The vertical singlet–triplet gap of 2-fluoropyrrole, by partitioning

2-Fluoropyrrole, C₄H₄FN, is the planar ring NH–C(F)–CH–CH–CH, numbered 1 to 5 in that order, with F6 on C2. The ring atoms lie on a circle in the yz plane, with z pointing from its centre to N1 and numbers increasing from +z towards +y, and outside bonds are radial. It has N1–C2 = 1.36, C2–C3 = 1.38, C3–C4 = 1.43, C4–C5 = 1.38, C5–N1 = 1.38, C2–F6 = 1.33, N–H = 1.01 and C–H = 1.09 Å. Ĥ is the Coulomb Hamiltonian of 8 π electrons (36 more are frozen) in 6 orbitals: π₁² π₂² π₃² π₄² of Hartree–Fock (RHF) in cc-pVDZ, and the 2 virtual π combinations closest to the STO-3G space. Its rounded integrals define a finite-basis problem, not the continuum one. Energies are in mEh, with totals counted from E(RHF) = −307.675 Eh. The Fock levels are π₁ −709 (81% on F6), π₂ −570 (48% on N1), π₃ −358, π₄ −297 (37% on C5), π₅ 281 (32% on C2) and π₆ 359 (36% on C4). Percentages are uncertified weights of orbitals on atoms and, below, of vectors in excitations i → a of the RHF determinant (only the largest are listed). The active orbitals are then relaxed to minimize the mean energy of the two states below (CASSCF), and keep their names.

Bound G = E(triplet) − E(singlet) between the lowest states of each spin in these orbitals (labels in Cs), from growing sets of perturbatively selected configurations. Bounds are rounded outwards. Widths are taken from the printed bounds; other table entries, intermediate steps and diagnostics use unrounded values.

As an exception, the bounds on G come from the printed bounds on the two energies. The Ritz bound U is rounded up.

Each set starts from the heaviest configuration in its spin's lowest state, as found by an untimed diagonalization. The kept configurations give a Ritz bound U, with residual r. Replacing Ĥ's block among the others by anything smaller gives a lower bound, as a small Schur complement. Two choices are a flat floor q, and a scaled diagonal U + κ(D − U), with D each configuration's mean energy. The best q and κ are found from that whole block, and proved by Cholesky factorizations. For small r, the scaled bound is usually about U − e₂/κ, where e₂ = Σr²/(D − U) is the second-order correction.

The singlet (105 ¹A′ states) starts from RHF's occupations. Its largest second-order terms are 11.5 (π₃ π₄ → π₅ π₆), 11.2 (π₄² → π₅²) and 6.77 (π₄² → π₆²). With a residual norm of 192.72 and q = 211, the flat bound is 106.54 − √(104.46² + 192.72²) ≈ −112.7.
kept | ms | U | ‖r‖ | q | flat bound | e₂ | κ | scaled bound | state that limits κ
1 | 6 | 2.1 | 193 | 211 | −112.7 | 49.2 | 0.40 | −91.0 | 28% π₃ → π₅
4 | 6 | −21.8 | 150 | 261 | −87.3 | 24.4 | 0.55 | −63.4 | 26% π₄ → π₆
7 | 4 | −32.8 | 119 | 270 | −76.9 | 14.4 | 0.60 | −56.8 | 26% π₄ → π₅
15 | 4 | −44.6 | 60.1 | 275 | −57.1 | 2.85 | 0.61 | −49.6 | 25% π₄ → π₅
29 | 7 | −46.7 | 39.3 | 386 | −50.9 | 0.935 | 0.66 | −48.3 | 28% π₂ → π₆
48 | 6 | −47.64 | 14.2 | 552 | −48.00 | 0.118 | 0.73 | −47.82 | 18% π₄² → π₅ π₆
With 29 kept, the scaled bound is 0.52 under the uncertified −47.779, and the flat one 3.1. Plain U − e₂ is no bound: with 1 kept it gives −47.1, above that −47.779.

The triplet (105 ³A′ states) starts from π₄ → π₅. Left outside is a state that is 46% π₃ → π₅, too low for a useful κ. With a residual norm of 160.23 and q = 166, the flat bound is 170.14 − √(4.14² + 160.23²) ≈ 9.8.
kept | ms | U | ‖r‖ | q | flat bound | e₂ | κ | scaled bound | state that limits κ
1 | 3 | 174.3 | 160 | 166 | 9.8 | – | – | – | 46% π₃ → π₅
3 | 3 | 151.2 | 143 | 168 | 16.1 | 29.8 | 0.10 | 40.7 | 44% π₃ → π₅
7 | 4 | 133.8 | 101 | 214 | 51.9 | 14.1 | 0.41 | 98.4 | 73% π₃ → π₅
15 | 4 | 123.2 | 71.0 | 379 | 101.2 | 6.13 | 0.59 | 112.1 | 42% π₂ → π₅
30 | 6 | 118.1 | 40.6 | 647 | 114.5 | 1.36 | 0.70 | 115.9 | 25% π₂ π₄ → π₅ π₆
49 | 7 | 117.15 | 29.6 | 690 | 115.33 | 0.580 | 0.74 | 116.26 | 30% π₁ π₂ → π₅ π₆
With 30 kept, the scaled bound is 0.54 under the uncertified 116.438, and the flat one 1.9. Plain U − e₂ is no bound: with 3 kept it gives 121.4, above that 116.438. Ignoring the signs outside the kept 30, as Gershgorin's discs do, would cut κ from 0.70 to 0.18.

Row by row, with the better lower bound, G lies in [7.7, 265.3], [62.5, 214.6], [131.2, 190.6], [156.7, 172.8], [162.6, 166.4] and [163.90, 164.97]. The last is [4.459, 4.490] eV, with a width of 0.65% of the uncertified |G| = 164.2 mEh. In this space the singlet is lower, as row 1 is the first to show.